Concavity in a coupling for the Bose–Hubbard model on two triangles that share a side

The bonds ⟨ij⟩ are 1–2, 1–3, 2–3, 2–4, 3–4. N bosons have H = −Σ t(bᵢ†bⱼ + bⱼ†bᵢ) + Σ U nᵢ(nᵢ − 1)/2. Bound the lowest eigenvalue E(U) over the whole range given, and at its midpoint the ground-state mean O of dH/dU, which is Σ nᵢ(nᵢ − 1)/2.
  (a) N = 3; t = 2 on 2–3 and 1 elsewhere; 0 ≤ U ≤ 2
  (b) N = 3; t = 1; 6 ≤ U ≤ 10
  (c) N = 3; t = 3; 5 ≤ U ≤ 11

Bounds are rounded outwards (lower ones down, upper ones up). Percentages come from the rounded numbers as printed.

(a) Use the symmetric wavefunction ψ of the N positions, labelled by the sites' occupations. A hop from a site with n bosons then carries a factor n. No off-diagonal element is positive, so by Perron–Frobenius some ground state is nonnegative and has every symmetry. Up to the site permutations (1 4) and (2 3), the amplitudes (with their weights) are ψ₁ on 3000 (2), ψ₂ on 2100 (12), ψ₃ on 2001 (6), ψ₄ on 1200 (12), ψ₅ on 1110 (12), ψ₆ on 1101 (12), ψ₇ on 0300 (2), ψ₈ on 0210 (6). The weight w counts the configurations that share an amplitude, times N!/Π nᵢ!. H is symmetric for the squared norm Σ wψ², and ⟨H⟩ = Σ wψ(Hψ)/Σ wψ². On the amplitudes, H acts as
  (Hψ)₁ = 3Uψ₁ − 6ψ₂
  (Hψ)₂ = −ψ₁ + (−2 + U)ψ₂ − ψ₃ − 2ψ₄ − 2ψ₅
  (Hψ)₃ = −2ψ₂ + Uψ₃ − 4ψ₆
  (Hψ)₄ = −2ψ₂ + Uψ₄ − 4ψ₅ − 2ψ₆ − ψ₇ − ψ₈
  (Hψ)₅ = −2ψ₂ − 4ψ₄ − 2ψ₆ − 2ψ₈
  (Hψ)₆ = −2ψ₃ − 2ψ₄ − 2ψ₅ − 2ψ₆
  (Hψ)₇ = −6ψ₄ + 3Uψ₇ − 6ψ₈
  (Hψ)₈ = −2ψ₄ − 4ψ₅ − 2ψ₇ + (−4 + U)ψ₈

For any positive ψ, the lowest level is a weighted average of the entry-by-entry ratios Hψ/ψ, as the overlap of ψ with that nonnegative ground state shows. So the least ratio is a lower bound (Barta). Barta's bound at the two ends:
  at U = 0, ψ = (13, 21, 13, 34, 34, 21, 55, 55) gives Hψ = (−126, −204, −126, −330, −330, −204, −534, −534) and E ≥ −68/7 ≥ −9.72
  at U = 2, ψ = (10, 23, 17, 36, 43, 31, 37, 51) gives Hψ = (−78, −185, −136, −296, −354, −254, −300, −420) and E ≥ −140/17 ≥ −8.24
A minimum of linear functions is concave, so in between E lies above the chord through these bounds: E ≥ −9.72 + 0.74U.

The trial state (3, 6, 4, 10, 11, 7, 13, 15) gives
  E ≤ [−216 − 4392 − 960 − 11760 − 12672 − 5376 − 3900 − 13500 + (54 + 432 + 96 + 1200 + 1014 + 1350)U]/(18 + 432 + 96 + 1200 + 1452 + 588 + 338 + 1350) = (−52776 + 4146U)/5474,
so −8.980 ≤ E(1) ≤ −8.88. The midpoint's ground state is a trial state at both ends, so E(midpoint ± s) ≤ E(midpoint) ± sO. Thus (−8.24 + 8.88) ≤ O ≤ (−8.88 + 9.72), or 0.640 ≤ O ≤ 0.840. Numerically (uncertified) E(1) ≈ −8.887 and O ≈ 0.749, so the range is 27% of |O|.

(b) Now
  (Hψ)₁ = 3Uψ₁ − 6ψ₂
  (Hψ)₂ = −ψ₁ + (−1 + U)ψ₂ − ψ₃ − 2ψ₄ − 2ψ₅
  (Hψ)₃ = −2ψ₂ + Uψ₃ − 4ψ₆
  (Hψ)₄ = −2ψ₂ + Uψ₄ − 2ψ₅ − 2ψ₆ − ψ₇ − ψ₈
  (Hψ)₅ = −2ψ₂ − 2ψ₄ − 2ψ₆ − 2ψ₈
  (Hψ)₆ = −2ψ₃ − 2ψ₄ − 2ψ₅ − ψ₆
  (Hψ)₇ = −6ψ₄ + 3Uψ₇ − 3ψ₈
  (Hψ)₈ = −2ψ₄ − 4ψ₅ − ψ₇ + (−2 + U)ψ₈

Barta's bound at the two ends:
  at U = 6, ψ = (4, 14, 17, 20, 39, 39, 9, 23) gives Hψ = (−12, −69, −82, −96, −192, −191, −27, −113) and E ≥ −69/14 ≥ −4.93
  at U = 10, ψ = (2, 11, 15, 16, 44, 47, 5, 18) gives Hψ = (−6, −38, −60, −67, −184, −197, 0, −69) and E ≥ −197/47 ≥ −4.20
The chord gives E ≥ −6.025 + 0.1825U.

The trial state (1, 4, 5, 6, 14, 14, 2, 7) gives
  E ≤ [−48 − 2400 − 1920 − 5256 − 10416 − 10752 − 228 − 3528 + (6 + 192 + 150 + 432 + 24 + 294)U]/(2 + 192 + 150 + 432 + 2352 + 2352 + 8 + 294) = (−34548 + 1098U)/5782,
so −4.565 ≤ E(8) ≤ −4.45. The ends then give (−4.2 + 4.45)/2 ≤ O ≤ (−4.45 + 4.93)/2, or 0.125 ≤ O ≤ 0.240. Numerically E(8) ≈ −4.460 and O ≈ 0.181, so the range is 64% of |O|.

(c) Now
  (Hψ)₁ = 3Uψ₁ − 18ψ₂
  (Hψ)₂ = −3ψ₁ + (−3 + U)ψ₂ − 3ψ₃ − 6ψ₄ − 6ψ₅
  (Hψ)₃ = −6ψ₂ + Uψ₃ − 12ψ₆
  (Hψ)₄ = −6ψ₂ + Uψ₄ − 6ψ₅ − 6ψ₆ − 3ψ₇ − 3ψ₈
  (Hψ)₅ = −6ψ₂ − 6ψ₄ − 6ψ₆ − 6ψ₈
  (Hψ)₆ = −6ψ₃ − 6ψ₄ − 6ψ₅ − 3ψ₆
  (Hψ)₇ = −18ψ₄ + 3Uψ₇ − 9ψ₈
  (Hψ)₈ = −6ψ₄ − 12ψ₅ − 3ψ₇ + (−6 + U)ψ₈

Barta's bound at the two ends:
  at U = 5, ψ = (18, 33, 30, 43, 53, 45, 37, 54) gives Hψ = (−324, −654, −588, −844, −1050, −891, −705, −1059) and E ≥ −218/11 ≥ −19.82
  at U = 11, ψ = (9, 24, 25, 32, 50, 46, 19, 39) gives Hψ = (−135, −402, −421, −542, −846, −780, −300, −654) and E ≥ −390/23 ≥ −16.96
The chord gives E ≥ −22.2 + 0.476U, with its left end kept and its slope rounded down.

The trial state (3, 6, 6, 8, 11, 10, 5, 10) gives
  E ≤ [−648 − 11448 − 5616 − 19872 − 26928 − 21600 − 2340 − 15300 + (54 + 432 + 216 + 768 + 150 + 600)U]/(18 + 432 + 216 + 768 + 1452 + 1200 + 50 + 600) = (−103752 + 2220U)/4736,
so −18.392 ≤ E(8) ≤ −18.15. The ends then give (−16.96 + 18.15)/3 ≤ O ≤ (−18.15 + 19.82)/3, or 0.396 ≤ O ≤ 0.557. Numerically E(8) ≈ −18.169 and O ≈ 0.468, so the range is 34% of |O|.